Three-photon Rabi model with a Kerr term: lowest level of a sector

A doublet (σz = ±1, σ₊ = σ₋† = |↑⟩⟨↓|) couples to an untruncated oscillator a. In units of a's quantum,
H = a†a + 0.1σz + 0.2a†²a² + 0.3(a³ + a†³)(σ₊ + σ₋).
Enclose the lowest energy E among the states that H connects to |0,↓⟩ (no quanta).

Bounds are rounded outwards (lower ones down, upper ones up). Gaps, misses and percentage errors come from the printed numbers.

a³σ₊ annihilates |0,↓⟩, and a†³σ₊ and a†³σ₋ alternately generate |0,↓⟩, |3,↑⟩, |6,↓⟩, |9,↑⟩, |12,↓⟩, …. In this chain d(n) = ⟨n|H|n⟩ and β(n) = ⟨n−1|H|n⟩², counting sites from 0.
|6j,↓⟩: d(2j) = 6j − 0.1 + 0.2(6j)(6j−1) = 7.2j² + 4.8j − 0.1, β(2j) = 0.09(6j)(6j−1)(6j−2).
|6j+3,↑⟩: d(2j+1) = (6j+3) + 0.1 + 0.2(6j+3)(6j+2) = 7.2j² + 12j + 4.3, β(2j+1) = 0.09(6j+3)(6j+2)(6j+1).
Thus d = −0.1, 4.3, 11.9, 23.5, 38.3, 57.1, 79.1, 105.1, … and β = 0, 0.54, 10.8, 45.36, 118.8, 245.7, 440.64, 718.2, ….

For any weight q > 0, a link can lower the energy by at most qψ(n)² + (β/q)ψ(n−1)², by a completed square. So H ≥ diag R, with R(n) = d(n) − q(n) − β(n+1)/q(n+1) and q(0) = 0. The weights q(2j) = 0.2(6j)(6j−1) and q(2j+1) = 0.2(6j+3)(6j+2) give
R(2j) = 7.2j² + 4.8j − 0.1 − 0.2(6j)(6j−1) − 0.45(6j+1) = 3.3j − 0.55,
R(2j+1) = 7.2j² + 12j + 4.3 − 0.2(6j+3)(6j+2) − 0.45(6j+4) = 3.3j + 1.3.
So R = −0.55, 1.3, 2.75, 4.6, 6.05, … and E ≥ R(0) = −0.55.

Now keep sites 0 to 4 exact. Beyond site 4, R(n) ≥ R(5) = 7.9 ≥ x = −0.256, so there the pivots of H − x, eliminated inwards by p(n) = d(n) − x − β(n+1)/p(n+1), are at least q(n). From q(5) = 42, rounding down:
p(4): 38.556 − 245.7/42 → 32.706
p(3): 23.756 − 118.8/32.706 → 20.1236
p(2): 12.156 − 45.36/20.1236 → 9.9019
p(1): 4.556 − 10.8/9.9019 → 3.4653
p(0): 0.156 − 0.54/3.4653 → 0.0001
All are positive, so E ≥ −0.256. The state ψ = (500, −106, 35, −11, 3) has Σψ² = 262591 and Σdψ² = −25000 + 48314.8 + 14577.5 + 2843.5 + 344.7 = 41080.5, and the links subtract 2(53000√0.54 + 3710√10.8 + 385√45.36 + 33√118.8) ≥ 108183, so ⟨H⟩ ≤ (41080.5 − 108183)/262591 ≤ −0.2555.

The coupling lowers the level by S = d(0) − E ≈ 0.156. Each row is a separate certificate, whose pivots keep more digits than the worked ones.
last site kept | lower (pivots) | upper (chain cut there) | gap/S | time
1 | −0.294 | −0.219 | 0.48 | 6 ms
2 | −0.261 | −0.247 | 0.090 | 6 ms
3 | −0.2564 | −0.2542 | 0.014 | 6 ms
5 | −0.255785 | −0.255751 | 2.2e-4 | 6 ms
6 | −0.2557797 | −0.2557762 | 2.2e-5 | 5 ms
8 | −0.255779178 | −0.255779152 | 1.7e-7 | 5 ms

The bound −0.55 misses by 189% of S, of which 33% is ⟨R⟩ − R(0) and 67% the dropped squares. Uncertified, ⟨a†a⟩ ≈ 0.162 and ⟨σz⟩ ≈ −0.913.

Second-order perturbation theory about site 0 gives −0.1 − 0.54/4.4 ≈ −0.2227, which is too high by 21% of S. Fourth order adds (0.54/4.4²)(0.54/4.4 − 10.8/12) ≈ −0.0217, and the sum, −0.2444, is too high by 7.3% of S. Without the odd links (rotating-wave approximation) the lowest level is the unpaired |0,↓⟩, at −0.1, which is too high by 100% of S.

With the couplings scaled by λ, new round weights, and the miss and S taken from each row's upper bound:
λ | bound from the least R | E | its miss/S
0.25 | −0.13750 | [−0.10776, −0.10775] | 384%
0.5 | −0.2125 | [−0.1322, −0.1321] | 250%
1.5 | −2.050 | [−1.079, −1.078] | 99%
2 | −12.61 | [−11.07, −11.06] | 14%
3 | −104.30 | [−98.07, −98.06] | 6.4%